A quantum dot of 13 unit cubes in three layers

Layer 1:
· · · ·
· · A ·
B · · ·
· · · ·

Layer 2:
· C · ·
D E F G
H I J ·
· K L ·

Layer 3:
· · · ·
· · · ·
M · · ·
· · · ·

Layers are stacked along z, with x to the right and y up the page. Bound the lowest eigenvalue λ of the continuum −∇² in the union of A to M, with ψ = 0 on its surface. Which shared faces matter most to the lower bound?

Bounds are rounded outwards (lower ones down, upper ones up). Gaps and losses come from the printed bounds.

Enlarging the dot lowers λ, so the enclosing 4×4×3 box gives λ ≥ π²(1/16 + 1/16 + 1/9) ≥ 2.330. The ball of the same volume 13, with a radius just under 1.4587, lies lower too (Faber–Krahn), so λ ≥ π²/1.4587² ≥ 4.638. Along a wall-to-wall chord of length ℓ, the kinetic energy is at least π²/ℓ² per unit probability. Summed over the axis-parallel chords through a point, 1/ℓ² is 1/16 + 1/9 + 1/4 = 61/144 in F; 1/9 + 1/9 + 1/4 = 17/36 in H; 1/16 + 1/16 + 1 = 9/8 in E; 1/16 + 1/9 + 1 = 169/144 in I; 1/9 + 1/9 + 1 = 11/9 in J; 1/16 + 1/4 + 1 = 21/16 in D and K; and no less in A, B, C, G, L and M. So λ ≥ 61π²/144 ≥ 4.180.

A plane section, which costs at least its own lowest level (certified separately), can replace two of the chords. Each cube then pays for its section and for the chord normal to it.

normal | sections and their lower bounds | a cheapest cube | λ ≥
x | BDHM 8.10; AFJL 9.35; CEIK 10.48; G 19.73 | D: 8.10 + π²/16 | 8.71
y | BHIJM 8.00; ADEFG 8.03; KL 12.33; C 19.73 | I: 8.00 + π²/16 | 8.61
z | CDEFGHIJKL 2.53; A, B, M 19.73 | H: 2.53 + π²/9 | 3.62

The inscribed 3×2×1 box DEFHIJ gives λ ≤ 49π²/36 ≤ 13.44. A better trial state mixes the normalized ground states of four boxes, each extended by zero: u₁ on DEFHIJ (3×2×1, level 13.44), u₂ on EFIJKL (2×3×1, level 13.44), u₃ on BHM (1×1×3, level 20.84) and u₄ on AF (1×1×2, level 22.21). Where they overlap, (∫uᵢuⱼ, ∫∇uᵢ·∇uⱼ) is (0.656, 7.92) for u₁u₂; (0.153, 0.718) for u₁u₃; (0.129, 0.779) for u₁u₄ and u₂u₄. These are rounded to the safe side, and ψ = 5u₁ + 4u₂ + u₃ + u₄ has ∫ψ² ≥ 73.092 and ∫|∇ψ|² ≤ 932.092, so λ ≤ 12.76.

Hersch's method gives each shared face its own number p, and adds p∫ψ² over that face to the energy on one side and −p∫ψ² on the other, which changes nothing in total. Each cube then separates into intervals with these Robin coefficients at their ends (∞ at walls), and λ is at least the lowest cube's level. The table gives each interval's two coefficients and its ground state, with rounded constants and coordinates measured within the cube, and adds up the exact levels, each rounded down.

cube | x ends: ground state | y | z | level ≥
A | (∞, ∞): sin(πx) | (∞, ∞): sin(πy) | (∞, −2.9): sinh(2.88z) | 9.86 + 9.86 − 8.31 = 11.41
B | (∞, ∞): sin(πx) | (∞, ∞): sin(πy) | (∞, −2.9): sinh(2.88z) | 9.86 + 9.86 − 8.31 = 11.41
C | (∞, ∞): sin(πx) | (−2.9, ∞): sinh(2.88(1−y)) | (∞, ∞): sin(πz) | 9.86 − 8.31 + 9.86 = 11.41
D | (∞, −0.3): sin(1.35x) | (−1.2, ∞): sinh(0.790(1−y)) | (∞, ∞): sin(πz) | 1.82 − 0.63 + 9.86 = 11.05
E | (0.3, 0): cos(0.522(1−x)) | (−0.2, 2.9): sin(1.04(1−y) + 0.34) | (∞, ∞): sin(πz) | 0.27 + 1.07 + 9.86 = 11.20
F | (0, 2.9): cos(1.18x) | (0.8, ∞): sin(1.96(1−y)) | (2.9, ∞): sin(2.44(1−z)) | 1.40 + 3.83 + 5.96 = 11.19
G | (−2.9, ∞): sinh(2.88(1−x)) | (∞, ∞): sin(πy) | (∞, ∞): sin(πz) | −8.31 + 9.86 + 9.86 = 11.41
H | (∞, 0.3): sin(1.74x) | (∞, 1.2): sin(2.09y) | (2.9, 2.9): cos(1.96z − 0.98) | 3.03 + 4.37 + 3.82 = 11.22
I | (−0.3, 0.3): exp(−0.3x) | (1.7, 0.2): cos(1.15y − 0.98) | (∞, ∞): sin(πz) | −0.09 + 1.31 + 9.86 = 11.08
J | (−0.3, ∞): sin(1.35(1−x)) | (0.8, −0.8): exp(0.8y) | (∞, ∞): sin(πz) | 1.82 − 0.64 + 9.86 = 11.04
K | (∞, 0.7): sin(1.92x) | (∞, −1.7): sinh(1.55y) | (∞, ∞): sin(πz) | 3.68 − 2.42 + 9.86 = 11.12
L | (−0.7, ∞): sin(0.921(1−x)) | (∞, −0.8): sin(0.759y) | (∞, ∞): sin(πz) | 0.84 + 0.57 + 9.86 = 11.27
M | (∞, ∞): sin(πx) | (∞, ∞): sin(πy) | (−2.9, ∞): sinh(2.88(1−z)) | 9.86 + 9.86 − 8.31 = 11.41

Hence λ ≥ 11.04, set by J, which beats the planes' 8.71. Subdividing tightens this. Each row below uses the optimal p on its grid for the lower bound, and Rayleigh–Ritz with piecewise triquadratic functions for the upper one. Graded parts grow as 1:3:5 from both ends.

parts per side | numbers p | functions | lower | upper | gap/upper | time
1 | 15 | 31 | 11.17 | 12.17 | 8.2% | 10 ms
2 equal | 216 | 495 | 11.35 | 12.00 | 5.4% | 30 ms
4 equal | 2112 | 5215 | 11.60 | 11.90 | 2.5% | 0.3 s
4 graded | 2112 | 5215 | 11.68 | 11.88 | 1.7% | 0.3 s
6 graded | 7560 | 19151 | 11.767 | 11.860 | 0.78% | 2.4 s

The undivided cubes give 11.17 with optimal p. Here one face at a time is held at p = 0, a plain Neumann cut, and the others are re-optimized.

face | size of its best p | λ ≥ | loss
A–F | 2.94 | 10.23 | 0.94
B–H or H–M | 2.94 | 10.48 | 0.69
D–H | 1.20 | 10.66 | 0.51
I–K | 1.73 | 10.84 | 0.33
C–E | 2.94 | 10.87 | 0.30
F–G | 2.94 | 10.88 | 0.29
F–J | 0.79 | 10.93 | 0.24
H–I | 0.25 | 11.10 | 0.07
E–I | 0.23 | 11.14 | 0.03
K–L | 0.79 | 11.15 | 0.02
J–L | 0.75 | 11.15 | 0.02
I–J | 0.25 | 11.15 | 0.02
D–E | 0.26 | 11.16 | 0.01
E–F | 0.03 | 11.17 | <0.01